Particular solutions in a notched heptagon

The vertices are A(0, 0), B(4, 2), C(7, 0), D(7, 5), E(4, 7), F(2, 6) and G(0, 4), anticlockwise. Enclose the lowest eigenvalues of the continuum −∇² with hard walls.

Bounds are rounded outwards (lower ones down, upper ones up), and the relative error ε is rounded up.

In polar coordinates about a corner, with θ = 0 on the next side and continuous across the polygon, write [ν] = J_ν(0.821r) sin νθ. If ν is a multiple of 180°/angle, this vanishes on both adjacent sides. The sum u of the terms below solves −∇²u = 0.821²u exactly, and is fitted to be small on the walls. Every fit starts from an accurate finite-element estimate of the level.

corner | angle | terms | r, θ at (3.5, 4) | value there
A | 63.43° | −3.27[2.838] | 5.315, 22.2° | −1.248
B | 240.26° | 1.49[0.749] − 0.3[1.498] + 0.24[2.248] − 2.32[2.997] − 0.37[3.746] | 2.062, 137.7° | 0.750
C | 56.31° | −1.69[3.197] | 5.315, 41.2° | −0.538
D | 123.69° | 2[1.455] + 4.22[2.911] | 3.640, 49.6° | 1.701
E | 119.74° | 0.66[1.503] − 2.09[3.006] | 3.041, 54.0° | 0.206
F | 161.57° | −0.82[1.114] + 2.31[2.228] − 1.67[3.342] | 2.500, 81.9° | −0.342
G | 135° | 0.96[4/3] − 0.24[8/3] + 2.68[4] | 3.500, 90.0° | 0.470

side | u at its midpoint, corner by corner | proved bound on its size along the side
AB | 0.675 − 1.113 − 0.619 + 0.591 + 0.462 = −0.004 | 0.029
BC | 0.9532 − 1.1308 + 0.4744 + 0.9304 − 1.2382 = −0.0110 | 0.012
CD | 0.0263 − 0.1132 + 0.8379 + 0.3069 − 1.0510 = 0.0069 | 0.015
DE | 0.399 + 0.514 − 0.455 − 1.423 + 0.977 = 0.012 | 0.026
EF | −0.288 − 1.002 − 0.173 + 1.274 + 0.222 = 0.033 | 0.040
FG | −0.761 − 0.271 − 0.035 + 1.263 − 0.170 = 0.026 | 0.040
GA | 0.960 + 0.265 − 0.624 − 0.730 + 0.142 = 0.013 | 0.051

On the disc of radius 2.05 about (3.5, 4), the angular mean of u is 0.999 J₀(0.821r), whose square integrates to 0.999²π×2.05²(J₀² + J₁²), with J₀ = 0.408 and J₁ = 0.577 at the rim. So ‖u‖ ≥ 2.56. Then ε = (wall maximum)√area/‖u‖ ≤ 0.051√34/2.56 ≤ 0.12, and Moler–Payne puts a level between 0.821²/(1 ± ε), in [0.601, 0.766]. It is λ₁, since finite elements prove λ₂ ≥ 1.29. Longer sums, with the wavenumber refitted, give:

terms | relative error ε | lower | upper | time
24 | 0.022 | 0.666 | 0.697 | 0.2 s
32 | 0.0016 | 0.6807 | 0.6830 | 0.3 s
40 | 7.6×10⁻⁵ | 0.68181 | 0.68192 | 0.4 s
48 | 6.7×10⁻⁶ | 0.6818580 | 0.6818672 | 0.4 s

With one corner left out and all 40 terms placed at the others, ε is 0.37 without B (ν = 0.749), 0.021 without F (ν = 1.114), 0.018 without G (ν = 4/3), 0.015 without D (ν = 1.455), 0.012 without E (ν = 1.503), 0.00017 without A (ν = 2.838) and 0.00011 without C (ν = 3.197).

Higher levels are enclosed in the same way, and numbered by finite-element bounds on their neighbours.

level | the one before ≤ | the next ≥ | ε, 48 terms | enclosure
2 | 0.682 | 1.81 | 2.1×10⁻⁵ | 1.307075 to 1.307131
3 | 1.31 | 2.41 | 9.4×10⁻⁵ | 1.83482 to 1.83517
4 | 1.84 | 2.68 | 0.00023 | 2.4521 to 2.4533